Quantum free energy of a triple well at T = 1/3

With ħ and Boltzmann's constant 1, H = p²/2 + V on the whole line, and V = x⁶ − 3x⁴ + (27/16)x². Bound F = −T ln Z, where Z = tr e^(−H/T).

Bounds are rounded outwards (lower ones down, upper ones up), and the gaps between them come from the printed numbers, unless stated otherwise.

Take a Gaussian state centred at 0 with variances 4/11 in x and 3/4 in p. By Wick, ⟨x⁶⟩ = 960/1331, ⟨x⁴⟩ = 48/121 and ⟨x²⟩ = 4/11, so ⟨H⟩ = 3/8 + 960/1331 − 144/121 + 27/44 = 5535/10648. The variances' product is (n + ½)² = 3/11, and that Bose occupation n gives the entropy S = (n + 1)ln(n + 1) − n ln n ≈ 0.1071. Any state has ⟨H⟩ − TS ≥ F (Gibbs–Bogoliubov), so F ≤ 0.4842.

Oscillator states |n⟩ of frequency 7/5 have ⟨H⟩ ≈ 0.91108n³ − 0.92930n² + 1.4316n + 0.48803, whose lowest values are 0.488, 1.901, 6.923, 21.018, 49.655. By Peierls's inequality their Boltzmann factors sum to at most Z, so all those with n ≤ 39 together give F ≤ 0.4833.

From below, V = (27/256)x² − 2187/2048 + P with P = (x² + 3/8)(x² − 27/16)² ≥ 0. Dropping P lowers every level, and leaves a harmonic well with floor −2187/2048 and ω² = 27/128. The floor plus T ln(2 sinh(ω/2T)), about −1.0679 + 0.1328, gives F ≥ −0.9351.

Golden–Thompson, tr e^(A+B) ≤ tr e^A e^B, puts F above its classical value: Z ≤ √(T/2π) ∫e^(−V/T). The first factor is 0.2303, and interval arithmetic puts the integral at most 9.924, so F ≥ −0.2756. Keeping ω²x²/2 with the kinetic energy, for ω = 1/2, Mehler's kernel gives Z ≤ √(ω/(2π sinh(ω/T))) ∫exp((κx² − V)/T) with κ = ω²/2 − Tω tanh(ω/2T) ≈ 0.01914. The first factor is 0.1933, and with κ unrounded the integral is at most 10.764, so F ≥ −0.2443.

Jensen's inequality for paths about their centroid (Feynman–Hibbs) smears V with variance 1/(12T) = 1/4 into x⁶ + (3/4)x⁴ + 3/32. The same formula then bounds Z from below, with an integral of at least 0.9857, so F ≤ 0.4943. Binding paths to their centroid with frequency ω = 7/4 (Feynman–Kleinert) cuts the variance to v = (T/ω²)(u coth u − 1) ≈ 0.179885, where u = ω/2T, and adds T ln(sinh u/u) − ω²v/2 ≈ 0.0451. The potential is then about x⁶ − 0.3017x⁴ − 0.09429x² + 0.1447. Unrounded, it gives an integral of at least 1.1943, so F ≤ 0.4303.

Another split, picked for its gap in a larger basis, is V = (27/16)x² − 4 + P with P = (x² + 1)(x² − 2)². Now keep P, and let Π project on the harmonic well's lowest states. The levels of ΠHΠ bound F from above. Replacing P by the smaller PΠ(ΠPΠ)⁻¹ΠP (Bazley–Fox) bounds it from below, and changes only finitely many harmonic levels, so the rest sum exactly. Gaps are relative to the estimated mean energy above V's minimum, Δ ≈ 1.29.
states | F ≥ | F ≤ | gap/Δ | time
2 | −0.057 | 0.538 | 46% | <0.01 s
4 | 0.064 | 0.423 | 28% | <0.01 s
6 | 0.259 | 0.361 | 7.9% | <0.01 s
8 | 0.283 | 0.348 | 5.0% | <0.01 s
12 | 0.298 | 0.311 | 1.0% | <0.01 s
16 | 0.3026 | 0.3067 | 0.32% | <0.01 s
24 | 0.30403 | 0.30439 | 0.028% | <0.01 s
32 | 0.304149 | 0.304188 | 0.0030% | <0.01 s
With 16 states the first levels lie in [0.330, 0.334], [1.149, 1.159], [2.77, 2.81], [5.28, 5.35], [8.12, 8.34]. With the first split, 12 states would leave an unrounded gap of 64% of Δ.

These are the bounds on F over a range of temperatures, with each simple method's parameters chosen anew.
T | harmonic: F ≥ | classical: F ≥ | Mehler: F ≥ | 32 states | Gaussian: F ≤ | Peierls: F ≤ | Hibbs: F ≤ | Kleinert: F ≤
4/3 | −2.084 | −0.699 | −0.660 | [−0.396, −0.395] | 0.060 | −0.062 | −0.342 | −0.354
2/3 | −1.239 | −0.271 | −0.236 | [0.147, 0.148] | 0.416 | 0.388 | 0.263 | 0.234
1/3 | −0.936 | −0.276 | −0.245 | [0.304, 0.305] | 0.485 | 0.484 | 0.495 | 0.431
1/6 | −0.841 | −0.444 | −0.416 | [0.330, 0.331] | 0.489 | 0.488 | 0.945 | 0.479
1/12 | −0.819 | −0.608 | −0.575 | [0.331, 0.332] | 0.489 | 0.489 | 8.064 | 0.487